Weighted cluster bounds for the extended Hubbard model on a chain with four-rings, pentagons and four sites per cell at n = 1

Spin-½ electrons move on an infinite one-dimensional lattice with sites A, B, C and D in each cell. Each cell's bonds, with the far end's cell offset in brackets, are of four types:
  α: A–B, A–D
  β: B–C, C–D(1)
  γ: A–A(1)
  δ: D–B(1)
Coordination numbers are 4 for A, 3 for B and D, and 2 for C.

  H = Σ_bonds [−t T_ij + V q_i q_j] + Σ_sites (U/2) q_i²,

with T_ij = Σ_σ (c†_iσ c_jσ + h.c.) and q_i = n_i − 1. Here t = 1, V = 3 and U = 8. There is n = 1 electron per site, and e is the ground-state energy per site. How well do clusters of 2 to 8 sites bound e from below?

Bounds are rounded outwards (lower ones down, upper ones up), and levels are rounded down unless marked “about”. Unless stated otherwise, gaps and percentages come from the printed numbers.

Single bonds. Sharing each site's terms equally among its bonds writes H as a sum of two-site operators h.
  α, 2 per cell (1 = A, 2 = B): h = −T_12 + 3 q_1 q_2 + q_1² + (4/3) q_2². With N = 0 to 4 electrons the lowest levels are 16/3, 7/6 − (1/6)√37 ≥ 0.1528, −1/3 − (1/3)√37 ≥ −2.3610, 7/6 − (1/6)√37 ≥ 0.1528 and 16/3.
  β, 2 per cell (1 = B, 2 = C): h = −T_12 + 3 q_1 q_2 + (4/3) q_1² + 2 q_2². The levels are 19/3, 5/3 − (1/3)√10 ≥ 0.6125, 1/6 − (1/6)√145 ≥ −1.8403, 5/3 − (1/3)√10 ≥ 0.6125 and 19/3.
  γ, 1 per cell (1 = A, 2 = A): h = −T_12 + 3 q_1 q_2 + (q_1² + q_2²). The levels are 5, 0, −0.5 − 0.5√17 ≥ −2.5616, 0 and 5.
  δ, 1 per cell (1 = D, 2 = B): h = −T_12 + 3 q_1 q_2 + (4/3)(q_1² + q_2²). The levels are 17/3, 1/3, −1/6 − (1/6)√145 ≥ −2.1736, 1/3 and 17/3.
The minima add, so e ≥ [2 × (−2.361) + 2 × (−1.8403) − 2.5616 − 2.1736]/4 ≥ −3.2845.

Upper bounds come from trial states. Uncorrelated sites, filled at random so as to minimize just the on-site terms, have energy 0. A Hartree–Fock state in a tripled cell (local spins up to 0.44, hardly any net spin) gives e ≤ −0.4878. Matrix-product states of bond dimension 16, 40 and 100 give e ≤ −0.4901, −0.5487 and −0.5739. A gap is the distance from a lower bound to −0.5739, relative to the energy 0.5739 gained over the uncorrelated sites.

Anderson's clusters. Averaging a ground state over the lattice's symmetries keeps its energy and gives equivalent terms equal means. The equivalent sites are B ~ D. So if a cluster operator h has the same total coefficient, for each type of term, as one cell of H − μ Σ q_i, then 4e = ⟨h⟩, which is at least the lowest level λ of h over all sectors of particle number and Sᶻ. Each bound has its own best μ, and a cluster's means refer to a mixture of the lowest states of h with the right density. Several clusters (I, II, …) may share h, and then their λ add. In equal sharing, each of them counts once for every symmetric copy that it has per cell. The table gives the lower bound on e when each total is shared equally, and when the shares are optimized. Sites are named by position, so B1 is site B of cell 1.
row | sites | shape | bonds | largest sector | equal weights | optimized | gap | seconds
(a) | A0 B0 C0; A0 D0 B1; A0 D0 A1 | path; path; path | 1α 1β; 1α 1δ; 1α 1γ | 9 | −2.1485 | −1.8677 | 225% | 0.2
(b) | C0 D1 B2; A0 D0 A1 | path; path | 1β 1δ; 1α 1γ | 9 | −2.1970 | −1.8613 | 224% | 0.1
(c) | A0 D0 A1 B1; A0 B0 C0 D0 | 4-ring; path | 2α 1γ 1δ; 2α 1β | 36 | −2.3766 | −1.7428 | 204% | 0.2
(d) | C0 A1 D1 B2; A0 B0 D0 A1 | star; star | 1α 1β 1δ; 2α 1γ | 36 | −1.6972 | −1.3168 | 129% | 0.2
(e) | A0 D0 A1 B1 C1 | 4-ring, one dangling site | 2α 1β 1γ 1δ | 100 | −1.3605 | −1.2344 | 115% | 0.2
(f) | A0 B0 C0 D0 A1 B1 | 4-ring, two dangling sites | 3α 1β 1γ 1δ | 400 | −1.7556 | −1.7157 | 199% | 0.5
(g) | C0 A1 D1 A2 B2 C2 | 4-ring, two dangling sites | 2α 2β 1γ 1δ | 400 | −1.2318 | −1.2318 | 115% | 0.1
(h) | A0 B0 C0 D0 A1 B1 D1 | 4-ring, 5-ring | 4α 2β 1γ 1δ | 1225 | −1.2836 | −1.1702 | 104% | 1
(i) | B0 C0 A1 D1 A2 B2 C2 | 4-ring, three dangling sites | 2α 3β 1γ 1δ | 1225 | −1.3106 | −1.0764 | 88% | 2
(j) | B0 C0 A1 D1 A2 B2 C2 D3 | 4-ring, four dangling sites | 2α 4β 1γ 1δ | 4900 | −1.6079 | −1.0743 | 87% | 11
With equal weights (c), (f), (h), (i) and (j) each lose to some smaller cluster. Optimized, (h) with 7 sites beats every equal-weight row. At equal size, optimized (i) beats (h) despite having fewer bonds.

Number the sites as listed, from 1. Row (b) has bonds β 12, δ 23 in I and α 12, γ 13 in II. Its optimized weights, at μ = 0, round to
  h on I = −2 T_12 − T_23 + 3.34 q_2² + 0.75 q_3² + 4 q_1² + 6 q_1 q_2 + 3 q_2 q_3.
  h on II = −2 T_12 − T_13 + 3.21 q_1² + 0.79 q_3² + 3.91 q_2² + 6 q_1 q_2 + 3 q_1 q_3.
With 0, 1, 2, … electrons the lowest levels are about 17.09, 3.53, −3.676, −3.677, −3.676, 3.53, 17.09 on I; 16.91, 3.46, −3.769, −3.767, −3.769, 3.46, 16.91 on II. The proved minima give e ≥ [−3.6774 − 3.7695]/4 ≥ −1.8618. A separate certificate, not shown, has less rounded coefficients, and its own minima over all particle numbers give −1.8613.

Row (d) has bonds α 23, β 13, δ 34 in I and α 12 13, γ 14 in II. Its optimized weights, at μ = 0, round to
  h on I = −0.96 T_23 − 2 T_13 − T_34 + 0.57 q_2² + 5.18 q_3² + 1.63 q_4² + 4 q_1² + 3.33 q_2 q_3 + 6 q_1 q_3 + 3 q_3 q_4.
  h on II = −1.04(T_12 + T_13)/2 − T_14 + 1.76 q_1² + 1.67 q_4² + 1.19(q_2² + q_3²)/2 + 2.67(q_1 q_2 + q_1 q_3)/2 + 3 q_1 q_4.
The levels are about 23.71, 5.57, −3.211, −3.208, −3.211, −3.208, −3.211, 5.57, 23.71 on I; 10.29, 2.45, −2.057, −1.84, −2.056, −1.84, −2.057, 2.45, 10.29 on II. The proved minima give e ≥ [−3.2108 − 2.0575]/4 ≥ −1.3171. A separate certificate with less rounded coefficients gives −1.3168.

Row (e) has bonds α 12 34, β 45, γ 13, δ 24. Its optimized weights, at μ = 0, round to
  h = −0.61 T_12 − 1.39 T_34 − 2 T_45 − T_13 − T_24 + 0.81 q_1² + 3.19 q_3² + 1.34 q_2² + 6.66 q_4² + 4 q_5² + 0.2 q_1 q_2 + 5.8 q_3 q_4 + 6 q_4 q_5 + 3 q_1 q_3 + 3 q_2 q_4.
The levels are about 34.00, 11.96, 1.68, −2.46, −4.938, −4.936, −4.938, −2.46, 1.68, 11.96, 34.00. The proved minimum gives e ≥ −4.9382/4 ≥ −1.2346. A separate certificate with less rounded coefficients gives −1.2344.

Row (h) has bonds α 12 14 56 57, β 23 37, γ 15, δ 46. In its certificate, at μ = 0.17, h is the sum over rows of the coefficient times the average of the operators.
operators | equal share | mean at equal shares (uncertified) | optimized coefficient, rounded
T_ij on α bonds, total −2:
  T_12, T_57 | 1/2 | 0.27 | −0.09
  T_14, T_56 | 1/2 | 0.03 | −1.91
q_i² on B and D, total 8:
  q_2², q_7² | 1/2 | 0.20 | 2.3
  q_4², q_6² | 1/2 | 0.53 | 5.7
q_i q_j on α bonds, total 6:
  q_1 q_2, q_5 q_7 | 1/2 | −0.08 | 3.17
  q_1 q_4, q_5 q_6 | 1/2 | −0.29 | 2.83
q_i on B and D, total −0.34:
  q_2, q_7 | 1/2 | −0.01 | −0.35
  q_4, q_6 | 1/2 | 0.0002 | 0.01
The terms that leave no choice add −2(T_23 + T_37)/2 − T_15 − T_46 + 4(q_1² + q_5²)/2 + 4 q_3² + 6(q_2 q_3 + q_3 q_7)/2 + 3 q_1 q_5 + 3 q_4 q_6 − 0.17(q_1 + q_5)/2 − 0.17 q_3.
The levels are about 34.68, 24.08, 14.41, 6.42, 1.94, −2.03, −4.32, −4.681, −4.676, −2.43, 1.21, 5.58, 13.50, 23.06, 33.32. The proved minimum gives e ≥ −4.6807/4 ≥ −1.1702. Equal weights let ⟨q_4²⟩ exceed ⟨q_2²⟩ by 0.33, and the optimum brings both to about 0.28.

Reweighting (h) gains 0.1134, or 16% of its gap at equal weights. By the unrounded bounds of separate runs, reweighting only q_i² gives 63% of that gain, only q_i q_j gives 33%, only T_ij gives 20% and only q_i gives 1%. Reweighting all but q_i² gives 69%, all but q_i q_j gives over 99%, all but T_ij gives 64% and all but q_i gives over 99%.

The gap 0.5963 of (h) splits among the terms of H by the difference of their uncertified means:
term | coefficient per site | mean in the bound | in the best trial state | part of the gap
T_ij on α bonds | −0.5 | 0.0427 | 0.7244 | −0.341
T_ij on β bonds | −0.5 | 1.2950 | 0.8077 | 0.244
T_ij on γ bonds | −0.25 | 1.8423 | 0.4298 | 0.353
T_ij on δ bonds | −0.25 | 1.6713 | 0.5211 | 0.288
q_i² on A | 1 | 0.4985 | 0.2028 | −0.296
q_i² on B and D | 2 | 0.2774 | 0.1825 | −0.190
q_i² on C | 1 | 0.3558 | 0.1498 | −0.206
q_i q_j on α bonds | 1.5 | −0.1250 | −0.0709 | 0.081
q_i q_j on β bonds | 1.5 | −0.1782 | −0.0737 | 0.157
q_i q_j on γ bonds | 0.75 | −0.4951 | −0.0444 | 0.338
q_i q_j on δ bonds | 0.75 | −0.2744 | −0.0503 | 0.168

Result: −1.0743 ≤ e ≤ −0.5739, a gap of 87%. The lower bound comes from row (j), by a separate certificate that is not shown. The best mean-field energy found, −0.4878, is too high by 0.0861 to 0.5865.